3 to 7 fermions held together by a power-law potential in one dimension

N identical fermions move in the one-dimensional continuum at zero total momentum, with H = Σpᵢ²/2m + Σv(rᵢⱼ) over all pairs and v(r) = √r. Units are ħ = m = 1. All have the same spin. Bound the bottom E of the spectrum for N = 3, 4, 6 and 7.

Bounds are rounded outwards (lower ones down, upper ones up), with each boson energy in the summary rounded up. Gaps come from the printed numbers.

Pairs. At zero total momentum H is the sum over pairs of ap² + v with a = 2/N (Hall–Post), so an even pair is above that operator's lowest even level, and an odd pair above its lowest odd one. Here every pair is odd.
Stars. H is also half the sum, over each choice of a central particle, of the others moving independently around it in ap² + v with a = 1/(N − 1) (Lévy-Leblond). They must fill its levels by Pauli's rule. Let Fₙ be the sum of the lowest n, and F′ₙ the same for particles that must vanish at the centre, which see each odd level twice. A spin state with n particles then contributes [(N − n)Fₙ + nF′ₙ₋₁]/2.
Upper bounds come from determinants of oscillator orbitals, the lowest being exp(−r²/2s). With Q quanta, their internal kinetic energy is (Q + (1/2)(N − 1))/2s, and their potential energy is a sum of Talmi integrals Iₖ, the means of v in the densities r²ᵏ exp(−r²/2s). As v is concave in r², any tangent α + λr² lies above it, and that solvable problem bounds E from the same side (envelope theory).

N = 3. At a = 2/3 the even and odd levels are at least 0.977 and 1.690. So E ≥ 3 × 1.690 ≥ 5.070. At a = 1/2 the lowest states are at or above 0.922, 1.596 and 1.923, so E ≥ 1.5 F′₂ = 1.5 × 3.192 ≥ 4.788. The determinant has Q = 3 and ⟨H⟩ = 2/s + (27/8)I₁ − (9/4)I₂ + (15/8)I₃. At s = 1.78, I₀, I₁, … ≈ 0.94967, 1.4245, 1.6619, 1.8281, so ⟨H⟩ ≈ 1.124 + 4.496 and E ≤ 5.620. The tangent at r = 2.58 has α ≈ 1.2047 and λ ≈ 0.060327, so E ≤ 3α + 4√(6λ) ≤ 6.021.

N = 4. At a = 1/2 the even and odd levels are at least 0.922 and 1.596. So E ≥ 6 × 1.596 ≥ 9.576. At a = 1/3 the lowest states are at or above 0.850, 1.471, 1.774 and 2.047, so E ≥ 2 F′₃ = 2 × 4.989 ≥ 9.978. The determinant has Q = 6 and ⟨H⟩ = 3.75/s + (475/64)I₁ − (159/16)I₂ + (465/32)I₃ − (175/16)I₄ + (315/64)I₅. At s = 1.63, I₀, I₁, … ≈ 0.928995, 1.39349, 1.62574, 1.78831, 1.91605, 2.02250, so ⟨H⟩ ≈ 2.301 + 9.171 and E ≤ 11.472. The tangent at r = 2.75 has α ≈ 1.24373 and λ ≈ 0.0548202, so E ≤ 6α + 7.5√(8λ) ≤ 12.430.

N = 6. At a = 1/3 the even and odd levels are at least 0.850 and 1.471. So E ≥ 15 × 1.471 ≥ 22.06. At a = 1/5 the lowest states are at or above 0.767, 1.328, 1.601, 1.848, 2.033 and 2.211, so E ≥ 3 F′₅ = 3 × 8.563 ≥ 25.68. The determinant has Q = 15 and ⟨H⟩ ≈ 8.75/s + 21.679 s^(1/4). At s = 1.47, ⟨H⟩ ≈ 5.952 + 23.871 and E ≤ 29.83. The tangent at r = 3.06 has α ≈ 1.312 and λ ≈ 0.04670, so E ≤ 15α + 17.5√(12λ) ≤ 32.79.

N = 7. At a = 2/7 the even and odd levels are at least 0.824 and 1.427. So E ≥ 21 × 1.427 ≥ 29.96. At a = 1/6 the lowest states are at or above 0.740, 1.281, 1.544, 1.782, 1.960, 2.132 and 2.273, so E ≥ 3.5 F′₆ = 3.5 × 10.390 ≥ 36.36. The determinant has Q = 21 and ⟨H⟩ ≈ 12/s + 31.19 s^(1/4). At s = 1.41, ⟨H⟩ ≈ 8.51 + 33.99 and E ≤ 42.50. The tangent at r = 3.2 has α ≈ 1.342 and λ ≈ 0.04367, so E ≤ 21α + 24√(14λ) ≤ 46.95.

Summary. The first bound puts every pair in the even level. The gap is between the best lower bound and the upper one, relative to the trial state's kinetic energy.
N | no Pauli rule | parity | stars | upper bound | gap
3 | 2.931 | 5.070 | 4.788 | 5.620 | 49% (parity)
4 | 5.532 | 9.576 | 9.978 | 11.472 | 65% (stars)
6 | 12.75 | 22.06 | 25.68 | 29.83 | 70% (stars)
7 | 17.30 | 29.96 | 36.36 | 42.50 | 72% (stars)
Subtracting the energy of a Gaussian state of as many bosons proves that antisymmetry costs at least 5.070 − 2.957 = 2.113 for N = 3, 9.978 − 5.583 = 4.395 for N = 4, 25.68 − 12.87 = 12.81 for N = 6 and 36.36 − 17.47 = 18.89 for N = 7.